Building Bazley's bound for ¹A₁, ³A₁ and ³E in two electrons on charges 1, 1/2, 1/2, 1/2 and 1/2 (trigonal bipyramid, R = 3 bohr)

Two electrons move in the continuum around fixed point charges: X(1) and X(2) are the poles of a trigonal bipyramid with every edge R, and X(3), X(4) and X(5) go round its equator, where R = 3. In atomic units Ĥ = h₁ + h₂ + 1/r₁₂, with h = −∇²/2 − 1/r_X(1) − (1/2)/r_X(2) − (1/2)/r_X(3) − (1/2)/r_X(4) − (1/2)/r_X(5). Energies omit the Coulomb energy among the centres, 6·(1/4)/3 + 3·(1/2)/3 + (1/2)/4.899 ≈ 1.102. The point group is C3v, with X(1) at (0, 0, 2.04), X(2) at (0, 0, −2.86) and X(3) at (1.73, 0, −0.41) and the others placed by symmetry. In each of the sectors ¹A₁ (totally symmetric), ³A₁ and ³E (transforming like x), the levels are E₀ ≤ E₁ ≤ …, with each multiplet counted once. Which configurations carry the lower bound on E₀?

Bounds are rounded outwards (lower ones down, upper ones up). Gaps and percentages come from the printed numbers.

The states of h below −0.214 are counted by the eigenvalues above 1 of its Birman–Schwinger kernel. Expanding that in 1425 Sturmians, with a bound on the rest, shows that eigenvalue number 30 is at most 0.968, so there are only 29: 10×a₁ + 9×e + a₂. Gaussian orbitals |i⟩ approximate those, and 4×a₁ + 2×e more, marked °, allow for correlation. Bounds on their residuals prove h ≥ Σ eᵢ|i⟩⟨i| − 0.214(1 − P), where P projects on all 37. These are the main ones used below, with their radius about the centre of charge, their mean inverse distance from each kind of centre (which shows where they sit) and their e:

orbital | √⟨r²⟩ | ⟨1/r_X(1)⟩ | ⟨1/r_X(2)⟩ | ⟨1/r_X(3)⟩ | e
1a₁ | 2.18 | 0.81 | 0.27 | 0.42 | −1.1649
2a₁ | 2.63 | 0.57 | 0.44 | 0.41 | −0.9027
1e | 2.90 | 0.34 | 0.29 | 0.44 | −0.7313
3a₁ | 3.59 | 0.34 | 0.56 | 0.33 | −0.5989
4a₁ | 4.5 | 0.31 | 0.21 | 0.26 | −0.5112
2e | 4.2 | 0.31 | 0.25 | 0.28 | −0.4678
3e | 4.4 | 0.24 | 0.23 | 0.28 | −0.4344
5a₁ | 5.6 | 0.26 | 0.22 | 0.21 | −0.4082
4e | 6.0 | 0.20 | 0.19 | 0.22 | −0.3714
6a₁ | 6.2 | 0.23 | 0.24 | 0.21 | −0.3123
11a₁° | 5.0 | 0.60 | 0.26 | 0.33 | −0.1633

Without repulsion a configuration has its bare energy, the sum of its e. A state with an electron outside P is only known to lie above −1.1649 − 0.214 = −1.3789, a ceiling on every bound from these orbitals. Bazley's projection restores part of the repulsion: by Cauchy–Schwarz, 1/r₁₂ is at least the operator that is (Q r₁₂ Q)⁻¹ on a set Q of configurations and 0 elsewhere, so that replacement lowers every level. A bound is set either by an eigenvalue of the matrix inside Q or by something left outside. Q starts from the lowest configuration. Each later step adds the lowest one outside if that holds the bound down, and otherwise the one that gains most at that step. The first few give a certificate: with their bare energies D on a diagonal and a rounded matrix M ≥ Q r₁₂ Q, completing squares in D + M⁻¹ − x leaves as many negative ones as there are eigenvalues below x. That is done with the exact M⁻¹ and shown rounded, without terms under 0.0005, and rounding M and x can leave it a little below the table's row for the same configurations. The conclusions use each table's last row, and not these short certificates.

¹A₁ has 14·15/2 (a₁⊗a₁) + 11·12/2 (e⊗e) + 1·2/2 (a₂⊗a₂) = 172 configurations. From above, 128 correlated Gaussians give −1.8971, which leaves 0.4327 to recover from bare (1a₁)².

added to Q | its bare energy | bound set by | E₀ ≥ | recovered
(1a₁)² | −1.1649 − 1.1649 = −2.3298 | 1a₁ 2a₁ | −2.0676 | 60.6%
1a₁ 2a₁ | −1.1649 − 0.9027 = −2.0676 | Q's matrix | −1.9324 | 91.8%
1a₁ 4a₁ | −1.1649 − 0.5112 = −1.6761 | Q's matrix | −1.9270 | 93.1%
(1e)² | −0.7313 − 0.7313 = −1.4626 | Q's matrix | −1.9230 | 94.0%
(2a₁)² | −0.9027 − 0.9027 = −1.8054 | Q's matrix | −1.9191 | 94.9%
1a₁ 3a₁ | −1.1649 − 0.5989 = −1.7638 | Q's matrix | −1.9179 | 95.2%
1e 4e | −0.7313 − 0.3714 = −1.1027 | Q's matrix | −1.9170 | 95.4%
all 172 |  | Q's matrix | −1.9061 | 97.9%

For the first three, with x = −1.93:

rows of M | rows of M⁻¹, to four decimals | diagonal of D + M⁻¹ − x
2.48  −0.47  −0.54 | 0.4281  0.0732  0.0504 | 0.0283
−0.47  2.68  0.10 | 0.0732  0.3860  0.0002 | 0.2484
−0.54  0.10  4.44 | 0.0504  0.0002  0.2314 | 0.4853

The quadratic form is about 0.485(v₃ + 0.104v₁)² + 0.248(v₂ + 0.295v₁)² + 0.0015v₁². Outside Q nothing is below (2a₁)² at −1.8054, so E₀ ≥ −1.93, against the table's −1.9270.

³A₁ has 14·13/2 (a₁⊗a₁) + 11·10/2 (e⊗e) = 146 configurations. From above, 128 correlated Gaussians give −1.7805, which leaves 0.2871 to recover from bare 1a₁ 2a₁.

added to Q | its bare energy | bound set by | E₀ ≥ | recovered
1a₁ 2a₁ | −1.1649 − 0.9027 = −2.0676 | Q's matrix | −1.7980 | 93.9%
2a₁ 3a₁ | −0.9027 − 0.5989 = −1.5016 | Q's matrix | −1.7938 | 95.4%
2a₁ 4a₁ | −0.9027 − 0.5112 = −1.4139 | Q's matrix | −1.7924 | 95.9%
1a₁ 5a₁ | −1.1649 − 0.4082 = −1.5731 | Q's matrix | −1.7913 | 96.2%
1e 2e | −0.7313 − 0.4678 = −1.1991 | Q's matrix | −1.7903 | 96.6%
2a₁ 11a₁° | −0.9027 − 0.1633 = −1.0660 | Q's matrix | −1.7894 | 96.9%
2a₁ 6a₁ | −0.9027 − 0.3123 = −1.2150 | Q's matrix | −1.7884 | 97.2%
all 146 |  | Q's matrix | −1.7832 | 99.1%

For the first three, with x = −1.794:

rows of M | rows of M⁻¹, to four decimals | diagonal of D + M⁻¹ − x
3.72  −0.67  −0.39 | 0.2782  0.0401  0.0205 | 0.0046
−0.67  4.57  0.16 | 0.0401  0.2248  −0.0041 | 0.5172
−0.39  0.16  4.98 | 0.0205  −0.0041  0.2025 | 0.5826

The quadratic form is about 0.583(v₃ + 0.035v₁ − 0.007v₂)² + 0.517(v₂ + 0.078v₁)² + 0.0007v₁². Outside Q nothing is below 1a₁ 3a₁ at −1.7638, so E₀ ≥ −1.794, against the table's −1.7924.

³E has 14·11 (a₁⊗e) + 11·10/2 (e⊗e) + 11·1 (e⊗a₂) = 220 configurations. From above, 128 correlated Gaussians give −1.6052, which leaves 0.2910 to recover from bare 1a₁ 1e.

added to Q | its bare energy | bound set by | E₀ ≥ | recovered
1a₁ 1e | −1.1649 − 0.7313 = −1.8962 | 2a₁ 1e | −1.6340 | 90.1%
2a₁ 1e | −0.9027 − 0.7313 = −1.6340 | 1a₁ 2e | −1.6327 | 90.5%
1a₁ 2e | −1.1649 − 0.4678 = −1.6327 | Q's matrix | −1.6233 | 93.8%
1e 4a₁ | −0.7313 − 0.5112 = −1.2425 | Q's matrix | −1.6200 | 94.9%
1a₁ 4e | −1.1649 − 0.3714 = −1.5363 | Q's matrix | −1.6184 | 95.5%
2a₁ 2e | −0.9027 − 0.4678 = −1.3705 | Q's matrix | −1.6170 | 95.9%
1e 3e | −0.7313 − 0.4344 = −1.1657 | Q's matrix | −1.6159 | 96.3%
all 220 |  | Q's matrix | −1.6101 | 98.3%

For the first four, with x = −1.622:

rows of M | rows of M⁻¹, to four decimals | diagonal of D + M⁻¹ − x
3.68  −0.05  −0.22  −0.60 | 0.2778  0.0026  0.0149  0.0314 | 0.0036
−0.05  3.81  −0.20  0.22 | 0.0026  0.2637  0.0121  −0.0104 | 0.2517
−0.22  −0.20  4.34  −0.09 | 0.0149  0.0121  0.2318  0.0051 | 0.2211
−0.60  0.22  −0.09  5.34 | 0.0314  −0.0104  0.0051  0.1913 | 0.5708

The quadratic form is about 0.571(v₄ + 0.055v₁ − 0.018v₂ + 0.009v₃)² + 0.252(v₂ + 0.013v₁ + 0.048v₃)² + 0.220(v₃ + 0.065v₁)² + 0.0009v₁². Outside Q nothing is below 1a₁ 3e at −1.5993, so E₀ ≥ −1.622, against the table's −1.6200.

Taking out of the full Q every configuration with an orbital of one symmetry lowers the bounds by:

orbitals | ¹A₁ | ³A₁ | ³E
a₁ | 0.4237 (to bare (1a₁)²) | 0.2844 (to bare 1a₁ 2a₁) | 0.2861 (to bare 1a₁ 1e)
e | 0.0073 | 0.0020 | 0.2861 (to bare 1a₁ 1e)
a₂ | under 0.0001 | unused | under 0.0001

The full bounds took 31 s. In the vector that attains each (uncertified), the slack comes from the projected repulsion and from replacing h by e. Those two parts reach from the unrounded bound up to that vector's own true energy, and so need not add up to the gap to the Gaussians' upper bound. That gap is also given relative to the ionization energy (the ion's ground energy, from a separate trial function, less this level's upper bound: −1.165 + 1.897 = 0.732 for ¹A₁, −1.165 + 1.780 = 0.615 for ³A₁, −1.165 + 1.605 = 0.440 for ³E).

sector | leading weights | true − projected repulsion | ⟨h₁ + h₂⟩ − bare | gap
¹A₁ | (1a₁)² 0.852, 1a₁ 2a₁ 0.084, (2a₁)² 0.028 | 0.3732 − 0.3614 = 0.0118 | 0.0011 | 0.0090 (1.2%)
³A₁ | 1a₁ 2a₁ 0.963, 1a₁ 3a₁ 0.018, 2a₁ 3a₁ 0.0081 | 0.2699 − 0.2678 = 0.0021 | 0.0010 | 0.0027 (0.44%)
³E | 1a₁ 1e 0.964, 1a₁ 4e 0.017, 1a₁ 2e 0.0051 | 0.2762 − 0.2703 = 0.0059 | 0.0008 | 0.0049 (1.1%)